Weighted clusters for the spin-1/2 XXZ model on a modulated triangular lattice, J = (−0.5, −0.4, −1), Δ = −2

Spins 1/2 sit on an infinite triangular lattice with a periodic pattern of couplings. Its 2D cell has two sites (A, B), and A(1,0) is A shifted by (1,0) cells. Each cell's six bonds form three symmetry classes:
class 1, J₁ = −0.5: A–A(1,0) (making chains)
class 2, J₂ = −0.4: B–B(1,0) (making chains)
class 3, J₃ = −1: A–B, A–B(1,0), A–B(0,1), A–B(1,1) (making a connected net)
H = Σ J (SˣᵢSˣⱼ + SʸᵢSʸⱼ + Δ SᶻᵢSᶻⱼ) counts each bond once, with Δ = −2 and ħ = 1. Bound the ground-state energy per site, e.

Bounds are rounded outwards (lower ones down, upper ones up). Unless stated otherwise, gaps and percentages come from the printed numbers.

Let t₁, t₂, t₃ be the means of ⟨SˣSˣ + SʸSʸ⟩ over each class and z₁, z₂, z₃ those of ⟨SᶻSᶻ⟩ over each class. Then e = −0.25 t₁ − 0.2 t₂ − 2t₃ + 0.5 z₁ + 0.4 z₂ + 4z₃. One bond splits by its total Sᶻ, with levels −0.5, 0, 0.25 in class 1; −0.4, 0, 0.2 in class 2; −1, 0, 0.5 in class 3. Term by term, e ≥ −(1/2) × 0.5 − (1/2) × 0.4 − 2 × 1 = −2.4500.

Any state bounds e from above. These repeat a unit along the given cell vectors, perhaps with commuting or disjoint gates on top, so that interval arithmetic can evaluate them on the infinite lattice.
optimized unit | repeated by | e ≤
two unentangled spins | (1,0) (0,1) | −0.775 + 10⁻⁶
two spins with 6 commuting gates exp(−iθSᶻSᶻ), one a bond, in local axes | (1,0) (0,1) | −0.8903
one 16-site cluster | (3,1) (2,−2) | −0.8728
one 16-site cluster joined by three 4-site gates | (3,1) (2,−2) | −0.9069

For Anderson's cluster bound, spread one cell's total couplings, −0.5 for t₁, −0.4 for t₂, −4 for t₃, 1 for z₁, 0.8 for z₂ and 8 for z₃, over the matching terms in a cluster, to make an operator W. Averaged over its symmetry copies, ⟨W⟩ = 2e in the ground state, so e ≥ λ/2 for its lowest eigenvalue λ. The weights can be tuned, and other terms added with weights that cancel over equivalent places, since neither changes that average. These are six of 50 clusters tried with tuned weights, each the best trade-off of bound and simplicity in its size range, except IV, picked as a weaker contrast:
I, A with five of its six neighbours: A, A(−1,0), B, B(0,1), B(1,0), B(1,1)
II, a class-3 bond with six of its eight neighbours: A, B, A(−1,0), B(1,0), A(1,0), B(0,1), B(1,1), B(−1,0)
III, a class-1 bond with its eight neighbours: A, A(1,0), B(1,0), B(1,1), A(−1,0), A(2,0), B, B(0,1), B(2,0), B(2,1)
IV, a class-2 bond with its eight neighbours: B, B(1,0), A, A(0,−1), B(−1,0), B(2,0), A(1,0), A(−1,0), A(1,−1), A(−1,−1)
V, a class-2 bond with six of its eight neighbours and four further sites: B, B(1,0), A, A(0,−1), A(1,0), A(−1,0), A(1,−1), A(−1,−1), B(0,1), B(0,−1), B(1,1), B(1,−1)
VI, a class-1 bond with its eight neighbours and four further sites: A, A(1,0), B(1,0), B(1,1), A(−1,0), A(2,0), B, B(0,1), B(2,0), B(2,1), A(0,1), A(0,−1), A(1,1), A(1,−1)

The table has certified lower bounds on e, with the number of free weights in brackets. The gap is from a row's best bound to the best trial state's energy, relative to that energy's magnitude, 0.9069.
cluster | sites | bonds by class | equal weights | tuned weights | added pair terms | added four-site terms | gap | seconds
I | 6 | 1+2+6 | −1.1107 | −1.0165 (4) | −1.0135 (6) | −1.0135 (18) | 12% | 0.3
II | 8 | 2+3+9 | −1.0970 | −0.9980 (22) | −0.9899 (36) | not run | 9.2% | 0.6
III | 10 | 3+4+12 | −1.0905 | −0.9877 (6) | −0.9825 (10) | not run | 8.3% | 0.8
IV | 10 | 4+3+12 | −1.0999 | −0.9945 (6) | −0.9887 (10) | not run | 9.0% | 0.9
V | 12 | 4+3+16 | −1.0842 | −0.9693 (8) | −0.9566 (14) | not run | 5.5% | 2
VI | 14 | 5+4+20 | −1.0257 | −0.9538 (12) | −0.9478 (22) | not run | 4.5% | 7
On VI, tuned weights close 61% of the gap from −1.0257 and added pair terms 5.1%.

Number the sites of VI from 1 to 14. Each row's terms share its weight evenly.
for | terms | equal weight | mean in a ground state of that W | tuned weight
t₁ | 1–2 | −0.1 | 0.174 | −0.1
t₁ | 1–5, 2–6 | −0.2 | 0.194 | −0.7
t₁ | 11–13, 12–14 | −0.2 | 0.229 | 0.3
t₂ | 3–7, 3–9, 4–8, 4–10 | −0.4 | 0.162 | −0.4
t₃ | 1–3, 1–4, 2–3, 2–4 | −0.8 | 0.241 | −2.1
t₃ | 1–7, 1–8, 2–9, 2–10 | −0.8 | 0.234 | −0.8
t₃ | 3–12, 3–14, 4–11, 4–13 | −0.8 | 0.267 | −1.1
t₃ | 5–7, 5–8, 6–9, 6–10 | −0.8 | 0.284 | 0.1
t₃ | 7–12, 8–11, 9–14, 10–13 | −0.8 | 0.293 | −0.1
z₁ | 1–2 | 0.2 | 0.009 | 0.5
z₁ | 1–5, 2–6 | 0.4 | 0.025 | −0.1
z₁ | 11–13, 12–14 | 0.4 | −0.059 | 0.6
z₂ | 3–7, 3–9, 4–8, 4–10 | 0.8 | 0.021 | 0.8
z₃ | 1–3, 1–4, 2–3, 2–4 | 1.6 | −0.085 | 3.7
z₃ | 1–7, 1–8, 2–9, 2–10 | 1.6 | −0.092 | 1.8
z₃ | 3–12, 3–14, 4–11, 4–13 | 1.6 | −0.076 | 2.1
z₃ | 5–7, 5–8, 6–9, 6–10 | 1.6 | −0.134 | 0.4
z₃ | 7–12, 8–11, 9–14, 10–13 | 1.6 | −0.135 | 0
Equal weights let z₃ be −0.135 on 7–12 but −0.076 on the equivalent 3–12. Tuning gives these two terms the weights 0 and 0.53, and both means become −0.131 in a mixture of the tuned W's lowest states. For total Sᶻ = 0, 1, 2, 3, 4, W's lowest levels are −1.9076, −1.9082, −1.8340, −1.7149, −1.5245, and no other sector goes below the least of them. With these rounded weights, interval Cholesky factorization proves W ≥ −1.9083, so e ≥ −0.9542. The table's −0.9538 comes from a separate certificate, with the weights tuned to seven decimals.

That optimum still tells apart operators that the lattice makes equivalent. Added terms equalize the sets (a), (b) and (c) in turn, each the best of up to four tried, using five of the ten further free weights.
set | added terms | mean just before its turn | weight
(a) | SˣSˣ + SʸSʸ on 3–11, 3–13, 4–12, 4–14 | 0.110 | −0.18
(a) | SˣSˣ + SʸSʸ on 7–11, 8–12, 9–13, 10–14 | 0.167 | 0.18
(b) | Sᶻ₁Sᶻ₉, Sᶻ₁Sᶻ₁₀, Sᶻ₂Sᶻ₇, Sᶻ₂Sᶻ₈ | −0.083 | 0.01
(b) | Sᶻ₃Sᶻ₅, Sᶻ₄Sᶻ₅, Sᶻ₃Sᶻ₆, Sᶻ₄Sᶻ₆ | −0.083 | 0.18
(b) | Sᶻ₁₀Sᶻ₁₁, Sᶻ₉Sᶻ₁₂, Sᶻ₈Sᶻ₁₃, Sᶻ₇Sᶻ₁₄ | −0.102 | −0.19
(c) | SˣSˣ + SʸSʸ on 1–9, 1–10, 2–7, 2–8 | 0.123 | 0.11
(c) | SˣSˣ + SʸSʸ on 3–5, 3–6, 4–5, 4–6 | 0.119 | −0.18
(c) | SˣSˣ + SʸSʸ on 7–14, 8–13, 9–12, 10–11 | 0.133 | 0.07
The 18 earlier weights are now −0.37, −0.39, 0.26, −0.4, −1.97, −0.94, −1.16, 0.09, −0.02, 0.31, 0.12, 0.57, 0.8, 3.83, 1.69, 2.17, 0.31, 0. With this rounding, W ≥ −1.8996, so e ≥ −0.9498, a gain of 0.0044. With unrounded weights, the three steps bring 57%, 34% and 9% of the gain. The table's −0.9478 comes from a separate certificate, with all 22 free weights tuned to seven decimals.

The best lower bound is the table's entry for VI with added pair terms, whose certificate isn't printed. So −0.9478 ≤ e ≤ −0.9069, which is 0.1319 to 0.1728 below the unentangled state's −0.775. Diagonalizing 16 sites with periods (4,0) (0,2) gives an uncertified −0.9539, which the lower bound rules out for the infinite lattice.
uncertified mean | optimum of cluster VI | best trial state | difference × coefficient in e
t₁ | 0.1310 | 0.0364 | 0.0237
t₂ | 0.1300 | 0.0364 | 0.0187
t₃ | 0.2150 | 0.1295 | 0.1710
z₁ | 0.0809 | 0.1814 | 0.0503
z₂ | 0.0829 | 0.1811 | 0.0393
z₃ | −0.1332 | −0.1987 | −0.2620
The last column adds up to 0.0410, which differs from cluster VI's gap of 0.0409 owing to rounding.

Retuning cluster V, without added terms, at other values of Δ gives these bounds, beside some of its uncertified means:
Δ | e ≥ | z₁ | z₂ | z₃
−3.5 | −1.4352 | 0.22 | 0.22 | −0.23
−3 | −1.2602 | 0.20 | 0.20 | −0.22
−2.5 | −1.0996 | 0.16 | 0.15 | −0.18
−1.5 | −0.8746 | 0.02 | 0.0001 | −0.08
−1 | −0.8013 | −0.01 | −0.03 | −0.06
0 | −0.6890 | −0.02 | −0.04 | −0.04
Used as a trial state at another Δ, the original ground state has energy e + (−0.25 z₁ − 0.2 z₂ − 2z₃)(Δ + 2), which can't be below that row's bound. Since e ≤ −0.9069, Δ = 0 gives 0.25 z₁ + 0.2 z₂ + 2z₃ ≤ (−0.6890 + 0.9069)/(−2) ≤ −0.108 and Δ = −3.5 gives 0.25 z₁ + 0.2 z₂ + 2z₃ ≥ (−1.4352 + 0.9069)/1.5 ≥ −0.353.